Ising model on the quartz net, with J₁, J₂, J₃, J₄, J₄′ and J₅

The infinite quartz net has sites (1,0,0), (0,1,1), (1,1,2), repeated with periods (2,0,0), (0,2,0) and (0,0,3), with metric R² = 2x² + 2xy + 2y² + z². Each site has a spin σ = ±1, and H = Σ J σᵢσⱼ, counting each pair once, with couplings labelled by symmetry class.

class | R² | example | pairs per site
1 | 3 | (1,0,0) to (0,1,1) | 2
2 | 6 | (1,0,0) to (1,1,2) | 2
3 | 7 | (−1,0,0) to (0,1,1) | 2
4 | 8 | (1,0,0) to (1,2,0), ends share 1 class-1 neighbour | 2
4′ | 8 | (−1,0,0) to (1,0,0), ends share no class-1 neighbours | 1
5 | 9 | (1,0,0) to (1,0,3) | 1

Bound the ground-state energy per site, E₀, for (J₁, J₂, J₃, J₄, J₄′, J₅) = (5, 3, 5, 5, 2, −5), (8, −1, 1, 8, −3, 8), (3, 1, −1, −1, 1, 1) and (−3, −1, 1, 1, 2, −1).

With spatial averages C = ⟨σᵢσⱼ⟩, the energy per site is E = 2J₁C₁ + 2J₂C₂ + 2J₃C₃ + 2J₄C₄ + J₄′C₄′ + J₅C₅. An inequality that holds in every state of a small cluster can be averaged over all the cluster's symmetry images. That makes it a linear constraint on these moments in any configuration, periodic or not. Below, a, b, c, … are the values on a cluster's sites, in order, and brackets give the classes of their pairs. Each step adds a constraint that the last optimum violates, and minimizes E again. The steps were picked from a wider search, with the final certificate known.

For (5, 3, 5, 5, 2, −5), E = 10C₁ + 6C₂ + 10C₃ + 10C₄ + 2C₄′ − 5C₅. Term by term, E ≥ −43 at the moments (C₁, C₂, C₃, C₄, C₄′, C₅) = (−1, −1, −1, −1, −1, 1).
On the triangle a (1,0,0), b (1,2,0), c (0,1,1) [ac in class 1; bc in 3; ab in 4], ⟨(a+b+c)²⟩ = 3 + 2C₁ + 2C₃ + 2C₄ ≥ 1, as the sum is odd, so L₁ = 1 + C₁ + C₃ + C₄ ≥ 0. It was −2 at the last optimum; now linear programming gives E ≥ −23 at (−1, −1, −1, 1, −1, 1).
On the triangle a (−1,0,0), b (1,0,0), c (0,1,1) [bc in 1; ac in 3; ab in 4′], (a+b+c)² ≥ 1 gives L₂ = 1 + C₁ + C₃ + C₄′ ≥ 0. It was −2, but (−1, −1, 1, −1, −1, 1) still reaches −23.
On (1,0,0), (1,2,0), (1,1,2) [ac, bc in 2; ab in 4], (a+b+c)² ≥ 1 gives L₃ = 1 + 2C₂ + C₄ ≥ 0. It was −2; now E ≥ −19 at (−1, −1, −1, 1, 1, 1).
On (1,0,0), (0,1,1), (1,−1,2) [ab in 1; ac in 2; bc in 3], (a+b+c)² ≥ 1 gives L₄ = 1 + C₁ + C₂ + C₃ ≥ 0. It was −2; now E ≥ −53/3 at (−1, −1/3, 1/3, −1/3, −1/3, 1).
On (1,0,0), (−1,2,0), (0,1,1) [ac, bc in 1; ab in 4], (a+b+c)² ≥ 1 gives L₅ = 1 + 2C₁ + C₄ ≥ 0. It was −4/3, but (−1/3, −1/3, −1/3, −1/3, −1/3, 1) still reaches −53/3.
On a (1,0,0), b (1,2,0), c (0,1,1), d (2,1,1), e (1,1,2) [ac, bd, ce, de in 1; ae, be in 2; ad, bc in 3; ab, cd in 4], ⟨(a+b+c+d+e)²⟩ = 5 + 8C₁ + 4C₂ + 4C₃ + 4C₄ ≥ 1, so L₆ = 1 + 2C₁ + C₂ + C₃ + C₄ ≥ 0. It was −2/3, but (1/3, −1/3, −1, −1/3, −1/3, 1) still reaches −53/3.
On (1,0,0), (0,1,1), (1,0,3) [ab in 1; bc in 2; ac in 5], (b+c−a)² ≥ 1 gives L₇ = 1 − C₁ + C₂ − C₅ ≥ 0. It was −2/3; now E ≥ −17 at (0, 0, 0, −1, −1, 1).
On (1,0,0), (3,0,0), (1,2,0) [ac, bc in 4; ab in 4′], (a+b+c)² ≥ 1 gives L₈ = 1 + 2C₄ + C₄′ ≥ 0. It was −2; now E ≥ −47/3 at (0, 0, −2/3, −1/3, −1/3, 1).
On the tetrahedron a (1,0,3), b (1,0,0), c (0,−1,1), d (−1,1,2) [bc, cd, da in 3; ab in 5], one of a = b, b ≠ c, c ≠ d, d ≠ a must fail. Their failure rates obey (1 − C₅)/2 + 3(1 + C₃)/2 ≥ 1, or L₉ = 2 + 3C₃ − C₅ ≥ 0. It was −1; now E ≥ −43/3 at (0, 0, −1/3, −2/3, 1/3, 1).
The certificate is E + 43/3 = L₁ + 5L₆ + L₇ + 2L₈ + (4/3)L₉ + (8/3)(1 − C₅), in which no term is negative. From above, a search of periodic cells suggests σ = −1 only where 3x + y ≡ 0, 1, 3, 4 mod 8 (12-site cell). Per cell 12 of 24, 12 of 24, 16 of 24, 20 of 24, 4 of 12 and 0 of 12 pairs are antiparallel, which matches the optimum, so E₀ = −43/3.
Relative to the ordering energy (a uniformly random configuration’s energy minus this one’s), 43/3, the gap went 200%, 60%, 60%, 33%, 23%, 23%, 23%, 19%, 9.3%, 0, and dropping one constraint reopens it to 1.6% (L₁), 23% (L₆), 1.6% (L₇), 19% (L₈) or 9.3% (L₉). For general couplings the multipliers are 3J₄ − J₁ − J₂ − 3J₄′ on L₁, J₁ + J₂ − J₄ + J₄′ on L₆, J₂ + J₄ − J₁ − J₄′ on L₇, J₄′ on L₈, (2J₃ − 2J₄ + 2J₄′)/3 on L₉ and (3J₁ − 3J₂ − 2J₃ − J₄ + J₄′ − 3J₅)/3 on (1 − C₅). Varying J₄′ alone, the proof holds for 0 ≤ J₄′ ≤ 7/3. Below 0 the structure is beaten by σ = −1 only at (1,0,0), (3,0,0), (0,1,1), (0,3,1), (3,1,2), (1,3,2), with periods (0,0,3), (4,0,0), (0,4,0) (12-site cell), with moments (0, 0, 0, −1, 1, 1).

For (8, −1, 1, 8, −3, 8), E = 16C₁ − 2C₂ + 2C₃ + 16C₄ − 3C₄′ + 8C₅. With L₁ to L₉, E ≥ −29 at (0, 1, 0, −1, 1, −1).
On the sites of L₇, (a−b+c)² ≥ 1 gives L₁₀ = 1 − C₁ − C₂ + C₅ ≥ 0. It was −1; now E ≥ −27 at (0, 0, 0, −1, 1, −1).
The certificate is E + 27 = 2L₁ + 8L₅ + 2L₁₀ + 6(1 + C₄) + 3(1 − C₄′) + 6(1 + C₅). Take σ = −1 only at (3,1,−1), (1,3,−1), (1,0,0), (3,0,0), (0,1,1), (0,3,1), (1,1,2), (3,3,2), (1,2,3), (3,2,3), (2,1,4), (2,3,4), with periods (4,0,0), (0,4,0), (0,0,6) (24-site cell). Per cell 24 of 48, 24 of 48, 24 of 48, 48 of 48, 0 of 24 and 24 of 24 pairs are antiparallel, which matches the optimum, so E₀ = −27.
Relative to the ordering energy, 27, the gap went 7.4%, 0, and dropping one constraint reopens it to 59% (L₅) or 7.4% (L₁₀). Dropping just L₁ costs nothing. The simpler choice of σ = −1 only at (1,1,−1), (1,0,0), (3,0,0), (0,1,1), (0,3,1), (1,3,2), with periods (2,0,3), (−2,0,3), (0,4,0) (12-site cell) has moments (0, 0, 0, −1, 1, −1/3), so the certificate's nonzero terms are L₁₀ = 2/3 and 1 + C₅ = 2/3, and it lies 2·(2/3) + 6·(2/3) = 16/3 above the lower bound.

For (3, 1, −1, −1, 1, 1), E = 6C₁ + 2C₂ − 2C₃ − 2C₄ + C₄′ + C₅. With L₁ to L₁₀, E ≥ −14 at (−1, −1, 1, 1, −1, −1).
On the sites of L₁, (a−b+c)² ≥ 1 gives L₁₁ = 1 + C₁ − C₃ − C₄ ≥ 0. It was −2; now E ≥ −7 at (−1/2, −1/2, 1/2, 0, −1, −1).
On (1,0,0), (0,1,1), (1,1,2) [ab, bc in 1; ac in 2], (a+b+c)² ≥ 1 gives L₁₂ = 1 + 2C₁ + C₂ ≥ 0. It was −1/2; now E ≥ −6 at (−1/2, 0, 1/2, 0, −1, −1).
On the sites of L₇, (a+b+c)² ≥ 1 gives L₁₃ = 1 + C₁ + C₂ + C₅ ≥ 0. It was −1/2; now E ≥ −11/2 at (−1/2, 0, 1/2, 0, −1, −1/2).
On a (1,0,0), b (1,2,0), c (0,1,1), d (2,1,1), e (1,1,2), f (1,0,3), g (1,2,3), add these lines, whose means follow the arrows:
  ac + bd + ce + de + ef + eg → 6C₁
  cf + dg → 2C₂
  −(ad + bc) → −2C₃
  fg − ab → 0, in class 4
  af + bg → 2C₅
Over 2⁷ states the least sum is −4, so L₁₄ = 2 + 3C₁ + C₂ − C₃ + C₅ ≥ 0. It was −1/2; now E ≥ −16/3 at (−1/3, −1/3, 1/3, 1/3, −1, −1/3).
On the sites of L₈, (a+b−c)² ≥ 1 gives L₁₅ = 1 − 2C₄ + C₄′ ≥ 0. It was −2/3; now E ≥ −5 at (−1/2, 0, 1/2, 0, −1, 0).
The certificate is E + 5 = L₁₁ + L₁₂ + L₁₄ + (1/2)L₁₅ + (1/2)(1 + C₄′). Take σ = −1 only at (3,1,−1), (3,3,−1), (1,0,0), (1,2,0), (0,1,1), (2,1,1), (1,3,2), (3,3,2), (3,0,3), (1,2,3), (0,1,4), (2,3,4), with periods (4,0,0), (0,4,0), (0,0,6) (24-site cell). Per cell 36 of 48, 24 of 48, 12 of 48, 24 of 48, 24 of 24 and 12 of 24 pairs are antiparallel, which matches the optimum, so E₀ = −5.
Relative to the ordering energy, 5, the gap went 180%, 40%, 20%, 10%, 6.7%, 0, and dropping one constraint reopens it to 20% (L₁₁), 10% (L₁₂), 10% (L₁₄) or 6.7% (L₁₅). For general couplings the multipliers are J₁ − 2J₂ + J₃ on L₂, J₁ − 2J₂ − J₃ − J₅ on L₁₁, 2J₂ − J₅ on L₁₂, J₅ on L₁₄, (2J₂ + J₃ + J₅ − J₁ − 2J₄)/2 on L₁₅ and (2J₂ + 2J₄ + 2J₄′ − J₁ − 3J₃ − J₅)/2 on (1 + C₄′). Varying J₄′ alone, the proof holds for J₄′ ≥ 1/2. Below 1/2 the structure is beaten by σ = −1 only where z ≡ 0 mod 2 (6-site cell), with moments (−1, 1, −1, 1, 1, −1).

For (−3, −1, 1, 1, 2, −1), E = −6C₁ − 2C₂ + 2C₃ + 2C₄ + 2C₄′ − C₅. With L₁ to L₁₅, E ≥ −35/3 at (1, 1, −1/3, 0, −1, 1).
On the sites of L₄, (b+c−a)² ≥ 1 gives L₁₆ = 1 − C₁ − C₂ + C₃ ≥ 0. It was −4/3; now E ≥ −9 at (1, 1, 1, 0, −1, 1).
On the sites of L₅, (a+b−c)² ≥ 1 gives L₁₇ = 1 − 2C₁ + C₄ ≥ 0. It was −1; now E ≥ −7 at (1/2, 1, 1/2, 0, −1, 1).
On the sites of L₂, (a+b−c)² ≥ 1 gives L₁₈ = 1 − C₁ − C₃ + C₄′ ≥ 0. It was −1; now E ≥ −13/2 at (1/2, 0, −1/2, 0, −1, 1/2).
On the sites of L₁₄, add:
  −(ac + bd + ce + de + ef + eg) → −6C₁
  cf + dg → 2C₂
  ad + bc → 2C₃
  fg − ab → 0, in class 4
  −(af + bg) → −2C₅
Over 2⁷ states the least sum is −4, so L₁₉ = 2 − 3C₁ + C₂ + C₃ − C₅ ≥ 0. It was −1/2; now E ≥ −45/7 at (3/7, 3/7, −1/7, −1/7, −5/7, 1).
On a (1,0,0), b (3,0,0), c (1,2,0), d (2,−1,1), e (0,1,1), f (2,1,1), g (1,1,2), add:
  −(ad + bf + eg + fg) → −4C₁
  −(ag + cg) → −2C₂
  ce − bd → 0, in class 3
  ac + bc + de + ef → 4C₄
  ab + df → 2C₄′
Over 2⁷ states the least sum is −4, so L₂₀ = 2 − 2C₁ − C₂ + 2C₄ + C₄′ ≥ 0. It was −2/7; now E ≥ −19/3 at (1/3, 1/3, −1/3, 0, −1, 1).
The certificate is E + 19/3 = (2/3)L₇ + (2/3)L₈ + (8/3)L₁₆ + L₁₈ + (1/3)L₁₉ + (1/3)L₂₀. Take σ = −1 only at (1,0,0), (3,2,0), (0,1,1), (2,1,1), (1,1,2), (3,1,2), with periods (0,0,3), (4,0,0), (0,4,0) (12-site cell). Per cell 8 of 24, 8 of 24, 16 of 24, 12 of 24, 12 of 12 and 0 of 12 pairs are antiparallel, which matches the optimum, so E₀ = −19/3.
Relative to the ordering energy, 19/3, the gap went 84%, 42%, 11%, 2.6%, 1.5%, 0, and dropping one constraint reopens it to 18% (L₁₆), 2.6% (L₁₉) or 1.5% (L₂₀). Dropping just L₇, L₈ or L₁₈ costs nothing. As C₄′ = −1 + L₈ + L₁₆ + L₁₈ − L₂₀, and C₄′ ≥ −1 always, any configuration within ε of E₀ has −1 ≤ C₄′ ≤ −1 + (3/2)ε.

The searches whose results were kept took 1 s.